From DQ towards DQG, one inequality at a time: the H₆²⁺ prism at 0.8 Å, (4e, 6o)

The 6 protons form a triangular prism, whose edges all have the length 0.8 Å. H is the Coulomb Hamiltonian of 4 electrons in the 6 natural orbitals of a ¹A₁ CASSCF/cc-pVDZ solution. This finite model is defined by its integrals in double precision, and its lower bounds say nothing about the continuum.

Orbitals (C2v labels; main atomic weights):
1 (a₁), 2 (b₂): σ
3 (a₁): mixed; H3/H6 1s 59%, H1/H2/H4/H5 1s 30%, non-valence 11%
4 (b₁): mixed; H1/H2/H4/H5 1s 89%, non-valence 11%
5 (a₂): σ*
6 (b₂): σ*; H3/H6 1s 61%, H1/H2/H4/H5 1s 31%

The determinant Φ with occupations |220000⟩ lies at −1.5179 hartree. E is H's lowest singlet eigenvalue, in millihartree (mEh) from there, and −E will be called the correlation energy. Starting from the DQ lower bound, how much does each short violated inequality of type G buy?

Energy bounds are rounded outwards (lower ones down, upper ones up). The gaps and percentages that follow come from the printed numbers.

⟨H⟩ is linear in the one- and two-electron density matrices (the moments), so its minimum under conditions that every state obeys is a lower bound, here certified in interval arithmetic. The minimizing moments are called the optimum. With annihilators a, occupations n = a†a and their total N, ⟨B†B⟩ ≥ 0 for any linear combination B of monomials aa (D), a†a† (Q) or a†a (G). The moments are spin-invariant, and obey the sum rules ⟨X(N − 4)⟩ = ⟨XS_z⟩ = 0 for X = 1 or a†a.

Full CI (33 ¹A₁ functions) gives a state Ψ with the leading weights |220000⟩ 0.951, |200200⟩ 0.011, |202000⟩ 0.011, |110110⟩ 0.0077, |111001⟩ 0.0077, |022000⟩ 0.0030 and occupations 1.971, 1.931, 0.037, 0.037, 0.012, 0.012. Ψ proves E ≤ −72.690 and is numerically exact, so a lower bound's gap to that is its own slack. DQ gives E ≥ −157.4, a gap of 117% of the correlation energy, and DQG gives E ≥ −74.218 (2.1%, in 0.1 s). Each step below finds a few monomials that expose a violation in the last optimum, imposes the condition on all their combinations (a small block of its matrix), and minimizes again. Progress is given as a share of the way from DQ to DQG. Moments are uncertified, and those of the DQ optimum include the occupations 1.945, 1.890, 0.055, 0.055, 0.028, 0.028.

Step 1. The optimum violates G on orbitals 1, 2 [σ]. Take B₁ = a†₂↑a₁↓ and B₂ = a†₁↑a₂↓.
rounded mean of | Ψ | DQ
B₁†B₁ = n₁↓(1−n₂↑) = n₁↓ − n₁↓n₂↑ | 0.027 | 0.021
B₂†B₂ = (1−n₁↑)n₂↓ = n₂↓ − n₁↑n₂↓ | 0.007 | −0.007
B₁†B₂ = a†₁↓a₂↑a†₁↑a₂↓ = −a†₁↑a†₁↓a₂↓a₂↑ | −0.013 | −0.032
The last column's −0.007 for B₂ is already impossible, and the cross term makes it worse. For B = B₁ + B₂, ⟨B†B⟩ = 0.021 − 0.007 − 2×0.032 = −0.050, against 0.008 in Ψ. Then E ≥ −150.8, up by 6.6, and 7.9% of the way.

Step 2. The optimum violates G on orbital 1 [σ]. For B = a†₁↑a₁↓, B†B = (1−n₁↑)n₁↓ = n₁↓ − n₁↑n₁↓ has the mean 0.008 in Ψ, but −0.015 in that optimum. Then E ≥ −145.7, up by 5.1, and 14% of the way.

Step 3. The optimum violates G on orbitals 1, 2 [σ], 4 [mixed] and 5 [σ*]. Take B₁ = a†₄↓a₁↓, B₂ = a†₁↑a₄↑ and B₃ = a†₂↑a₅↑.
rounded mean of | Ψ | after step 2
B₁†B₁ = n₁↓(1−n₄↓) = n₁↓ − n₁↓n₄↓ | 0.973 | 0.967
B₂†B₂ = (1−n₁↑)n₄↑ = n₄↑ − n₁↑n₄↑ | 0.006 | 0.016
B₃†B₃ = (1−n₂↑)n₅↑ = n₅↑ − n₂↑n₅↑ | 0.005 | 0.016
B₁†B₂ = a†₁↓a₄↓a†₁↑a₄↑ = a†₁↑a†₁↓a₄↓a₄↑ | −0.055 | −0.127
B₁†B₃ = a†₁↓a₄↓a†₂↑a₅↑ = a†₁↓a†₂↑a₅↑a₄↓ | 0.050 | 0.127
B₂†B₃ = a†₄↑a₁↑a†₂↑a₅↑ = −a†₂↑a†₄↑a₅↑a₁↑ | −0.005 | 0.000
For B = B₁ + 3B₂ − 3B₃, the last column gives ⟨B†B⟩ = 0.967 + 9×0.016 + 9×0.016 − 6×0.127 − 6×0.127 − 18×0.000 = −0.269, against 0.532 in Ψ. Then E ≥ −139.0, up by 6.7, and 22% of the way.

Step 4. The optimum violates G on orbitals 1 [σ] and 3 [mixed]. Take B₁ = a†₃↓a₁↓ and B₂ = a†₁↑a₃↑.
rounded mean of | Ψ | after step 3
B₁†B₁ = n₁↓(1−n₃↓) = n₁↓ − n₁↓n₃↓ | 0.973 | 0.958
B₂†B₂ = (1−n₁↑)n₃↑ = n₃↑ − n₁↑n₃↑ | 0.006 | 0.013
B₁†B₂ = a†₁↓a₃↓a†₁↑a₃↑ = a†₁↑a†₁↓a₃↓a₃↑ | −0.055 | −0.160
In the last column the cross term's size exceeds the Cauchy–Schwarz limit √(0.958×0.013) = 0.112. For B = B₁ + 5B₂, ⟨B†B⟩ = 0.958 + 25×0.013 − 10×0.160 = −0.317, against 0.573 in Ψ. Then E ≥ −134.5, up by 4.5, and 28% of the way.

Step 5. The optimum violates G on orbitals 1, 2 [σ], 3 [mixed] and 6 [σ*]. Take B₁ = a†₆↑a₂↑, B₂ = a†₁↑a₃↑ and B₃ = a†₁↓a₃↓.
rounded mean of | Ψ | after step 4
B₁†B₁ = n₂↑(1−n₆↑) = n₂↑ − n₂↑n₆↑ | 0.964 | 0.965
B₂†B₂ = (1−n₁↑)n₃↑ = n₃↑ − n₁↑n₃↑ | 0.006 | 0.015
B₃†B₃ = (1−n₁↓)n₃↓ = n₃↓ − n₁↓n₃↓ | 0.006 | 0.015
B₁†B₂ = a†₂↑a₆↑a†₁↑a₃↑ = a†₁↑a†₂↑a₆↑a₃↑ | −0.019 | −0.121
B₁†B₃ = a†₂↑a₆↑a†₁↓a₃↓ = a†₁↓a†₂↑a₆↑a₃↓ | −0.050 | −0.134
B₂†B₃ = a†₃↑a₁↑a†₁↓a₃↓ = −a†₁↓a†₃↑a₃↓a₁↑ | 0.002 | −0.002
For B = B₁ + 3B₂ + 3B₃, the last column gives ⟨B†B⟩ = 0.965 + 9×0.015 + 9×0.015 − 6×0.121 − 6×0.134 − 18×0.002 = −0.331, against 0.694 in Ψ. Then E ≥ −128.6, up by 5.9, and 35% of the way.

Step 6. The optimum violates G on orbitals 1, 2 [σ], 3 [mixed] and 6 [σ*]. Take B₁ = a†₃↓a₁↓, B₂ = a†₁↑a₃↑ and B₃ = a†₂↑a₆↑.
rounded mean of | Ψ | after step 5
B₁†B₁ = n₁↓(1−n₃↓) = n₁↓ − n₁↓n₃↓ | 0.973 | 0.968
B₂†B₂ = (1−n₁↑)n₃↑ = n₃↑ − n₁↑n₃↑ | 0.006 | 0.018
B₃†B₃ = (1−n₂↑)n₆↑ = n₆↑ − n₂↑n₆↑ | 0.005 | 0.011
B₁†B₂ = a†₁↓a₃↓a†₁↑a₃↑ = a†₁↑a†₁↓a₃↓a₃↑ | −0.055 | −0.130
B₁†B₃ = a†₁↓a₃↓a†₂↑a₆↑ = a†₁↓a†₂↑a₆↑a₃↓ | −0.050 | −0.107
B₂†B₃ = a†₃↑a₁↑a†₂↑a₆↑ = −a†₂↑a†₃↑a₆↑a₁↑ | 0.005 | 0.000
For B = B₁ + 3B₂ + 3B₃, the last column gives ⟨B†B⟩ = 0.968 + 9×0.018 + 9×0.011 − 6×0.130 − 6×0.107 + 18×0.000 = −0.193, against 0.532 in Ψ. Then E ≥ −120.4, up by 8.2, and 44% of the way.

Step 7. The optimum violates G on orbitals 1, 2 [σ], 4 [mixed] and 5 [σ*]. Take B₁ = a†₅↑a₂↑, B₂ = a†₁↑a₄↑ and B₃ = a†₁↓a₄↓.
rounded mean of | Ψ | after step 6
B₁†B₁ = n₂↑(1−n₅↑) = n₂↑ − n₂↑n₅↑ | 0.964 | 0.960
B₂†B₂ = (1−n₁↑)n₄↑ = n₄↑ − n₁↑n₄↑ | 0.006 | 0.010
B₃†B₃ = (1−n₁↓)n₄↓ = n₄↓ − n₁↓n₄↓ | 0.006 | 0.010
B₁†B₂ = a†₂↑a₅↑a†₁↑a₄↑ = a†₁↑a†₂↑a₅↑a₄↑ | 0.019 | 0.085
B₁†B₃ = a†₂↑a₅↑a†₁↓a₄↓ = a†₁↓a†₂↑a₅↑a₄↓ | 0.050 | 0.101
B₂†B₃ = a†₄↑a₁↑a†₁↓a₄↓ = −a†₁↓a†₄↑a₄↓a₁↑ | 0.002 | −0.004
For B = B₁ − 4B₂ − 4B₃, the last column gives ⟨B†B⟩ = 0.960 + 16×0.010 + 16×0.010 − 8×0.085 − 8×0.101 − 32×0.004 = −0.336, against 0.668 in Ψ. Then E ≥ −118.2, up by 2.2, and 47% of the way.

Step 8. The optimum violates G on orbitals 1, 2 [σ], 4 [mixed] and 5 [σ*]. Take B₁ = a†₄↓a₁↓, B₂ = a†₅↓a₂↓ and B₃ = a†₂↑a₅↑.
rounded mean of | Ψ | after step 7
B₁†B₁ = n₁↓(1−n₄↓) = n₁↓ − n₁↓n₄↓ | 0.973 | 0.975
B₂†B₂ = n₂↓(1−n₅↓) = n₂↓ − n₂↓n₅↓ | 0.964 | 0.967
B₃†B₃ = (1−n₂↑)n₅↑ = n₅↑ − n₂↑n₅↑ | 0.005 | 0.013
B₁†B₂ = a†₁↓a₄↓a†₅↓a₂↓ = −a†₁↓a†₅↓a₄↓a₂↓ | −0.005 | −0.004
B₁†B₃ = a†₁↓a₄↓a†₂↑a₅↑ = a†₁↓a†₂↑a₅↑a₄↓ | 0.050 | 0.093
B₂†B₃ = a†₂↓a₅↓a†₂↑a₅↑ = a†₂↑a†₂↓a₅↓a₅↑ | −0.041 | −0.109
For B = B₁ − B₂ − 7B₃, the last column gives ⟨B†B⟩ = 0.975 + 0.967 + 49×0.013 + 2×0.004 − 14×0.093 − 14×0.109 = −0.241, against 0.918 in Ψ. Then E ≥ −114.7, up by 3.5, and 51% of the way.

Step 9. The optimum violates G on orbitals 1, 2 [σ], 3 [mixed] and 6 [σ*]. Take B₁ = a†₃↓a₁↓, B₂ = a†₆↓a₂↓ and B₃ = a†₂↑a₆↑.
rounded mean of | Ψ | after step 8
B₁†B₁ = n₁↓(1−n₃↓) = n₁↓ − n₁↓n₃↓ | 0.973 | 0.976
B₂†B₂ = n₂↓(1−n₆↓) = n₂↓ − n₂↓n₆↓ | 0.964 | 0.960
B₃†B₃ = (1−n₂↑)n₆↑ = n₆↑ − n₂↑n₆↑ | 0.005 | 0.013
B₁†B₂ = a†₁↓a₃↓a†₆↓a₂↓ = −a†₁↓a†₆↓a₃↓a₂↓ | 0.005 | 0.004
B₁†B₃ = a†₁↓a₃↓a†₂↑a₆↑ = a†₁↓a†₂↑a₆↑a₃↓ | −0.050 | −0.092
B₂†B₃ = a†₂↓a₆↓a†₂↑a₆↑ = a†₂↑a†₂↓a₆↓a₆↑ | −0.041 | −0.110
For B = B₁ + B₂ + 7B₃, the last column gives ⟨B†B⟩ = 0.976 + 0.960 + 49×0.013 + 2×0.004 − 14×0.092 − 14×0.110 = −0.247, against 0.918 in Ψ. Then E ≥ −111.0, up by 3.7, and 56% of the way.

Step 10. The optimum violates G on orbitals 1, 2 [σ], 4 [mixed] and 5 [σ*]. Take B₁ = a†₄↓a₅↓ and B₂ = a†₁↑a₂↑.
rounded mean of | Ψ | after step 9
B₁†B₁ = (1−n₄↓)n₅↓ = n₅↓ − n₄↓n₅↓ | 0.006 | 0.006
B₂†B₂ = (1−n₁↑)n₂↑ = n₂↑ − n₁↑n₂↑ | 0.014 | 0.004
B₁†B₂ = a†₅↓a₄↓a†₁↑a₂↑ = a†₁↑a†₅↓a₄↓a₂↑ | 0.003 | 0.013
In the last column the cross term's size exceeds the Cauchy–Schwarz limit √(0.006×0.004) = 0.005. For B = B₁ − B₂, ⟨B†B⟩ = 0.006 + 0.004 − 2×0.013 = −0.016, against 0.014 in Ψ. Then E ≥ −110.3, up by 0.7, and 57% of the way.

Some later steps, taken in the same way:
step | type | the block's lowest eigenvalue | E ≥ | of the way | gap over −E
15 | G | −0.0040 | −107.2 | 60% | 47%
20 | G | −0.0014 | −105.0 | 63% | 44%
30 | G | −0.00021 | −104.0 | 64% | 43%
33 | G | −0.000008 | −104.0 | 64% | 43%

At step 10, withdrawing the block of step 1, 2, 3, 4, 5, 6, 7, 8, 9 or 10 would cost 2.9, 0.5, 3.0, under 0.1, 2.3, 2.5, 2.2, 4.4, 4.1 or 0.7 mEh. After step 33 the search finds nothing more to add. After step 33, the whole matrix still has an eigenvalue of −0.034 in G.